Bounds on the magnetization curve of the spin-1/2 Heisenberg antiferromagnet on a bond-depleted simple cubic lattice, J = (1, 1/3, 1/4)

Spins 1/2 sit on an infinite simple cubic lattice with 2/9 of its bonds removed. Its 3D cell has six sites (A1 to A4, B1, B2), and B1(−1,0,0) is B1 shifted by (−1,0,0) cells. Each cell's 14 bonds form three symmetry classes:
class 1, J₁ = 1: A1–B1, A1–B1(−1,0,0), A2–B1, A2–B1(−1,0,0), A3–B2, A3–B2(1,0,0), A4–B2, A4–B2(1,0,0) (making one-dimensional strands)
class 2, J₂ = 1/3: A1–A2(0,0,1), A1–A2(−1,0,1), A3–A4(0,0,1), A3–A4(−1,0,1) (making chains)
class 3, J₃ = 1/4: A1–A3, A2–A4(0,1,0) (making dimers)
H = Σ J Sᵢ·Sⱼ − h Σ Sᶻᵢ counts each bond once, with ħ = 1. Bound the ground-state energy per site e at every h ≥ 0, and the field h* at which all spins become polarized.

Decimal bounds and ranges are rounded outwards (lower ends down, upper ends up). Gaps and the trial energy's size come from the rounded bounds.

Let c₁, c₂, c₃ be the mean of ⟨S·S⟩ over each class, and m that of ⟨Sᶻ⟩, which by site letter is m = (2/3)m(A) + (1/3)m(B). Then e = (4/3)c₁ + (2/9)c₂ + (1/12)c₃ − hm. A piece with total spin T has Tᶻ ≤ T, so any rising line under its levels, plotted against T, is an operator inequality in Tᶻ. Averaged over the piece's symmetry copies, it holds for these means in any state. S₁, S₂, … are a piece's spins as listed, and a sum of spins shares its letter with its quantum number.

The bond A1–B1 has levels −3/4, 1/4 at T = 0, 1, so c₁ ≥ max[−3/4, m(A) + m(B) − 3/4].
The bond A1–A2(0,0,1) likewise gives c₂ ≥ max[−3/4, 2m(A) − 3/4].
The bond A1–A3 likewise gives c₃ ≥ max[−3/4, 2m(A) − 3/4].
(a) On the four-arm star {B1, A1, A2, A1(1,0,0), A2(1,0,0)}, K = S₂+S₃+S₄+S₅ and T = S₁+K give S₁·K = (1/2)T(T+1) − (1/2)K(K+1) − 3/8. Its lowest level for each T is −1, −3/2, 1 at T = 1/2, 3/2, 5/2, and Tᶻ averages to 4m(A) + m(B). So
  4c₁ ≥ max[−3/2, 10m(A) + (5/2)m(B) − 21/4].
(b) On the square {A1, A2, B1, B1(−1,0,0)} (opposite corners first), K = S₁+S₂, L = S₃+S₄ and T = K+L give K·L = (1/2)T(T+1) − (1/2)L(L+1) − (1/2)K(K+1). Its lowest level for each T is −2, −1, 1 at T = 0, 1, 2, and Tᶻ averages to 2m(A) + 2m(B). So
  4c₁ ≥ max[−2, 2m(A) + 2m(B) − 2, 4m(A) + 4m(B) − 3].
(c) On the five-arm star {A1, A3, B1, A2(0,0,1), B1(−1,0,0), A2(−1,0,1)}, K = S₂+…+S₆ and T = S₁+K give S₁·K = (1/2)T(T+1) − (1/2)K(K+1) − 3/8. Its lowest level for each T is −3/4, −5/4, −7/4, 5/4 at T = 0, 1, 2, 3, and Tᶻ averages to 4m(A) + 2m(B). So
  2c₁ + 2c₂ + c₃ ≥ max[−7/4, 12m(A) + 6m(B) − 31/4].

Minimizing e under these, with c₁ ≤ 1/4, c₂ ≤ 1/4, c₃ ≤ 1/4, |m(A)| ≤ 1/2 and |m(B)| ≤ 1/2, gives a broken line:
h | optimal c₁, c₂, c₃ | optimal m(A), m(B) | e ≥
0 to 1/3 | −3/8, −5/8, 1/4 | 1/16, 3/16 | −89/144 − (5/48)h
1/3 to 11/6 | −3/8, −1/3, −1/3 | 5/24, 1/24 | −65/108 − (11/72)h
11/6 to 169/84 | −3/8, 1/12, 1/12 | 5/12, −1/6 | −205/432 − (2/9)h
169/84 to 131/36 | −1/4, 1/20, 1/20 | 2/5, 1/10 | −229/720 − (3/10)h
above 131/36 | 1/4, 1/4, 1/4 | 1/2, 1/2 | 59/144 − (1/2)h
As e is concave in h, and its slope is at least −1/2, only the corners need proof, each by a positive combination of the inequalities:
  h = 0: e = (1/36)(−c₃) + (10/9)c₁ + (1/9)(2c₁ + 2c₂ + c₃) ≥ −1/144 − 5/12 − 7/36 = −89/144
  h = 1/3: e = (1/18)(c₂ − 2m(A)) + (17/18)c₁ + (1/9)(2c₁ − m(A) − m(B)) + (1/12)(2c₁ + 2c₂ + c₃) ≥ −1/24 − 17/48 − 1/9 − 7/48 = −47/72
  h = 11/6: e = (2/9)(c₂ − 2m(A)) + (1/12)(c₃ − 2m(A)) + (1/9)c₁ + (11/18)(2c₁ − m(A) − m(B)) ≥ −1/6 − 1/16 − 1/24 − 11/18 = −127/144
  h = 169/84: e = (2/9)(c₂ − 2m(A)) + (1/12)(c₃ − 2m(A)) + (1/252)(8c₁ − 20m(A) − 5m(B)) + (41/63)(2c₁ − m(A) − m(B)) ≥ −1/6 − 1/16 − 1/24 − 41/63 = −929/1008
  h = 131/36: e = (82/81)(c₁ − m(A) − m(B)) + (2/9)(c₂ − 2m(A)) + (1/12)(c₃ − 2m(A)) + (13/324)(8c₁ − 20m(A) − 5m(B)) ≥ −41/54 − 1/6 − 1/16 − 91/216 = −203/144

Trial states give upper bounds. In the cone state the spins have azimuth 0° at A1, 0° at A2, 180° at A3, 180° at A4, 180° at B1, 0° at B2, advancing by 0°, 0° and 180° per cell along the axes, and one polar angle θ. So e ≤ −(59/144) sin²θ + (59/144) cos²θ − (1/2)h cos θ, which is least at cos θ = (18/59)h, up to 1.
State 1 has all spins up: c₁ = 1/4, c₂ = 1/4, c₃ = 1/4 and m = 1/2, so e ≤ 59/144 − (1/2)h.

The pieces are added one at a time below. Gaps are relative to 0.409, the size of the trial energy at h = 0. The last column is what the inequalities allow once e is at most the trial energy, before that is rounded.
h | e ≥ from bonds | with (a) | with (b) | with (c) | e ≤ | gap | m over its saturated value
0 | −1.230 | −0.730 | −0.730 | −0.619 | −0.409 (cone) | 51% | ≤ 0.51
1 | −1.230 | −0.855 | −0.813 | −0.755 | −0.485 (cone) | 66% | ≤ 0.71
2 | −1.257 | −1.000 | −0.919 | −0.919 | −0.714 (cone) | 50% | 0.09 to 0.85
3 | −1.424 | −1.250 | −1.219 | −1.219 | −1.096 (cone) | 30% | 0.36 to 0.99

Above h = 131/36 the lower bound equals the polarized state's energy, so h* ≤ 131/36. The cone is lower than that state up to h = 59/18. Small tilts εu, with u = 2, 2, −2, −2, −3, 3 on A1, A2, A3, A4, B1, B2 and reversed with each step along the third axis, do better. As Σ(uᵢ − uⱼ)² is 200, 64 and 32 by class, they change a cell's energy by ε²/2 times hΣSᵢuᵢ² − ΣJSᵢSⱼ(uᵢ − uⱼ)² = 17h − 172/3, which is negative for h < 172/51. So 3.372 ≤ h* ≤ 3.639.